XY triangular-lattice fragment of five spins with a mode that reaches two spins

With Pauli matrices X, Y, Z, and no cut-off on the quanta, whose energy is the unit,
H = h + a†a + gV(a + a†), g = 1,
h = −0.25(X₁X₂ + Y₁Y₂ + X₂X₃ + Y₂Y₃ + X₂X₅ + Y₂Y₅ + X₃X₄ + Y₃Y₄ + X₃X₅ + Y₃Y₅),
V = X₂ + X₅.
Enclose the lowest energy E.

Bounds are rounded outwards (lower ones down, upper ones up). Gaps come from the printed numbers.

h has the lowest level −1.587. With |A|² = A†A, dropping |a + gV|² leaves h − V² ≥ −5.411, where
V² = 2 + 2X₂X₅.
The bound ignores the commutators
C = [h, V] = 0.5i(Y₁Z₂ + Z₂Y₃ + Y₂Z₅ + Z₂Y₅ + Y₃Z₅),
D = [V, C] = Y₁Y₂ + Y₂Y₃ + Y₃Y₅ + 2(Y₂Y₅ − Z₂Z₅),
C†C = 1.25 + 0.5(Y₁Y₃ + Y₁Y₅ + Y₂Y₃ + X₂X₅ + Z₂Z₅ + Y₃Y₅) + 0.5Y₁Z₂Y₃Z₅.

Eigenstates have ⟨[H, Va]⟩ = ⟨(C − V)a − gV²⟩ = 0. Adding cg times this and its adjoint turns the square into |a + g(1 − c)V − gcC|², and leaves h − g²[(1 + c²)V² − c(1 − c)D + c²C†C]. Its lowest level, a lower bound on E for any c, is at least −5.376 at c = 0.02, −5.364 at 0.03, −5.353 at 0.05, −5.392 at 0.1 and −5.508 at 0.15 (near the best of eleven values tried, 8 ms in all). For c = 0.05 the operator is
h − 1.0025V² + 0.0475D − 0.0025C†C = −2.008125 − 0.25(X₁X₂ + X₂X₃ + X₃X₄ + Y₃Y₄ + X₃X₅) − 0.2025Y₁Y₂ − 0.00125(Y₁Y₃ + Y₁Y₅) − 0.20375(Y₂Y₃ + Y₃Y₅) − 2.25625X₂X₅ − 0.155Y₂Y₅ − 0.09625Z₂Z₅ − 0.00125Y₁Z₂Y₃Z₅.

The adiabatic bound works with the coordinate q = (a + a†)/2 instead. The zero-point energy of an oscillator of frequency κ gives a†a ≥ (1 − κ²)q² − (1 − κ)/2, and what is left can be minimized at each q. The lowest level of h + 2qV is concave in q, so it lies above its chords, and its slope is at most 4 in size. At q = 0, ±0.4, …, ±2.4 it is at least −1.588, −2.995, −4.562, −6.147, −7.739, −9.334, −10.93. With κ = 0.05 the worst piece is −1.359 − 3.9875q + 0.9975q² − 0.475, at q ≈ 1.999, so E ≥ −5.820. A finer and wider grid gives −5.819 at κ = 0.05, and a coherent state at q = 2 gives E ≤ −5.333.

Ritz gives −2.951 with 1 quantum, −3.802 with 2, −4.715 with 4, −5.274 with 8 and −5.334617 with 16. From below, E ≥ x if every 32×32 pivot Fₙ = h + n − x − (n + 1)g²VFₙ₊₁⁻¹V is positive, where a completed square shows Fₙ ≥ n/2 for large n. With that and Ritz at 36 quanta, E is in [−5.3346284, −5.3346283] (80 ms). Relative to the shift from h's level (≈ 3.75) the gaps are 2.0% (square), 0.49% (commutator) and 13% (adiabatic).

uncertified means | h | V² | D | C†C
lowest level at c = 0 | −1.45 | 3.96 | 2.16 | 1.68
at c = 0.05 | −1.40 | 3.98 | 0.80 | 1.76
Ritz state, with ⟨a†a⟩ ≈ 4.0 | −1.36 | 3.99 | 0.30 | 1.80

As g varies, with the lower bounds on the left:
g | square | commutator (c) | adiabatic (κ) | E | coherent state
0.25 | −1.798 | −1.779 (0.2) | −2.030 (0.55) | [−1.753, −1.752] | −1.720
0.5 | −2.482 | −2.436 (0.15) | −2.822 (0.25) | [−2.395, −2.394] | −2.382
0.75 | −3.687 | −3.632 (0.1) | −4.072 (0.1) | [−3.603, −3.602] | −3.598
1 | −5.411 | −5.353 (0.05) | −5.819 (0.05) | [−5.335, −5.334] | −5.333
1.5 | −10.387 | −10.331 (0.03) | −10.819 (0.05) | [−10.321, −10.320] | −10.320
2 | −17.377 | −17.327 (0.02) | −17.816 (0) | [−17.316, −17.315] | −17.315